The transverse-field Ising model on a triangular prism with all its sides capped, at Γ = 1

With Pauli matrices on 9 sites, H = C − Γ Σ Xᵢ and C = Σ J ZᵢZⱼ over 21 bonds:
J = 1 on 1–2, 1–3, 1–4, 1–7, 1–9, 2–3, 2–5, 2–7, 2–8, 3–6, 3–8, 3–9, 4–5, 4–6, 4–7, 4–9, 5–6, 5–7, 5–8, 6–8, 6–9
Bound the lowest energy E₀.

Bounds are rounded outwards (lower ones down, upper ones up), and the values g(b) are rounded down before they are summed. Errors come from the printed bounds.

C is least, −7, in 24 configurations, such as {1,3,4,5} down, which frustrates 1–3, 1–4, 2–7, 2–8, 4–5, 6–8, 6–9. So −7 − 9×1 = −16 ≤ E₀ ≤ −9, the energy with every X = 1. Give each site half of its bonds' energy, of size at most ½Σ|J|. Xᵢ anticommutes with that, so E₀ ≥ −3×√(1² + 2²) − 6×√(1² + 2.5²) ≥ −22.864. That ignores frustration. Sharing out only 0.15C, and bounding the rest by C's minimum, E₀ ≥ −0.85×7 − 3×√(1² + 0.3²) − 6×√(1² + 0.375²) ≥ −15.491.

No off-diagonal element is positive, so E₀ ≥ min Hψ/ψ over configurations, for any ψ > 0 (Barta). Take ψ = r^(C/2) with r = 0.754. If flipping site i raises C by 2bᵢ, then Hψ/ψ = Σ g(bᵢ) with g(b) = −b/2 − 0.754ᵇ, which is at least −2.744 at b = 5, −2.324 at 4, −1.929 at 3, −1.569 at 2, −1.254 at 1, −1 at 0, −0.827 at −1, −0.759 at −2, −0.833 at −3, −1.094 at −4, −1.604 at −5. The worst configuration at each value of C:
C | configurations | down spins of the worst | Hψ/ψ
−7 | 24 | {1,3,4,5} | 2g(3) + 2g(2) + 4g(1) + g(0) ≥ −13.012
−5 | 84 | {2,3,4} | g(5) + 2g(3) + g(1) + 3g(0) + 2g(−1) ≥ −12.51
−3 | 98 | {1…6} | 3g(4) + 6g(−1) ≥ −11.934
−1 | 72 | {1,2,3,4,6,7} | g(4) + g(3) + g(2) + g(1) + 3g(−1) + g(−2) + g(−3) ≥ −11.149
1 | 72 | {2,4} | 2g(5) + g(0) + 2g(−1) + 2g(−2) + 2g(−3) ≥ −11.326
3 | 64 | {3,7} | g(5) + g(4) + 2g(−1) + 2g(−2) + 3g(−3) ≥ −10.739
5 | 54 | {1…7} | 2g(4) + 2g(−1) + 4g(−3) + g(−4) ≥ −10.728
7 | 24 | {1,7} | g(3) + g(2) + 2g(−1) + g(−2) + 2g(−3) + g(−4) + g(−5) ≥ −10.275
11 | 12 | {1} | g(5) + 2g(−2) + 3g(−3) + g(−4) + 2g(−5) ≥ −11.063
13 | 6 | {7} | g(4) + 4g(−3) + 2g(−4) + 2g(−5) ≥ −11.052
21 | 2 | {} | 3g(−4) + 6g(−5) ≥ −12.906
So Barta's bound is E₀ ≥ −13.012.

The eigenvector certifies −11.89991 ≤ E₀ ≤ −11.89990. It has mean X ≈ 0.81, and weight ≈ 0.30 on the 24 minima of C. Optimized Barta and Rayleigh bounds, with sizes counted after symmetry, and errors from that upper end relative to the 2.8999 that it gains below −9:
  log ψ ∝ C (1 parameter): −13.006 (38%) and −11.842 (2.0%)
  a weight per bond (3 parameters): −12.990 (38%) and −11.846 (1.9%)
  + ZᵢZⱼ at distance 2 (6 parameters): −12.374 (16%) and −11.888 (0.41%)
  + any function of each bᵢ (11 parameters): −12.067 (5.8%) and −11.8983 (0.055%)
Minimizing ⟨H⟩ subject only to ⟨O†O⟩ ≥ 0 needs no enumeration. It gives −12.282 (13%; 20 moments) with O spanned by 1 and single Paulis, −12.282 (13%; 48 moments) with bond ZZ too and −11.944 (1.5%; 306 moments, 0.8 s) with all bond strings.

The two simple lower bounds at other fields, each retuned, with wC shared out among the sites and the rest bounded by C's minimum:
Γ | w | anticommutation ≥ | r | Barta ≥ | E₀ ≤
0.25 | 0.05 | −9.14 | 0.582 | −8.10 | −7.51
3 | 0.45 | −32.48 | 0.8761 | −29.16 | −28.35
10 | 1 | −92.45 | 0.9546 | −90.83 | −90.48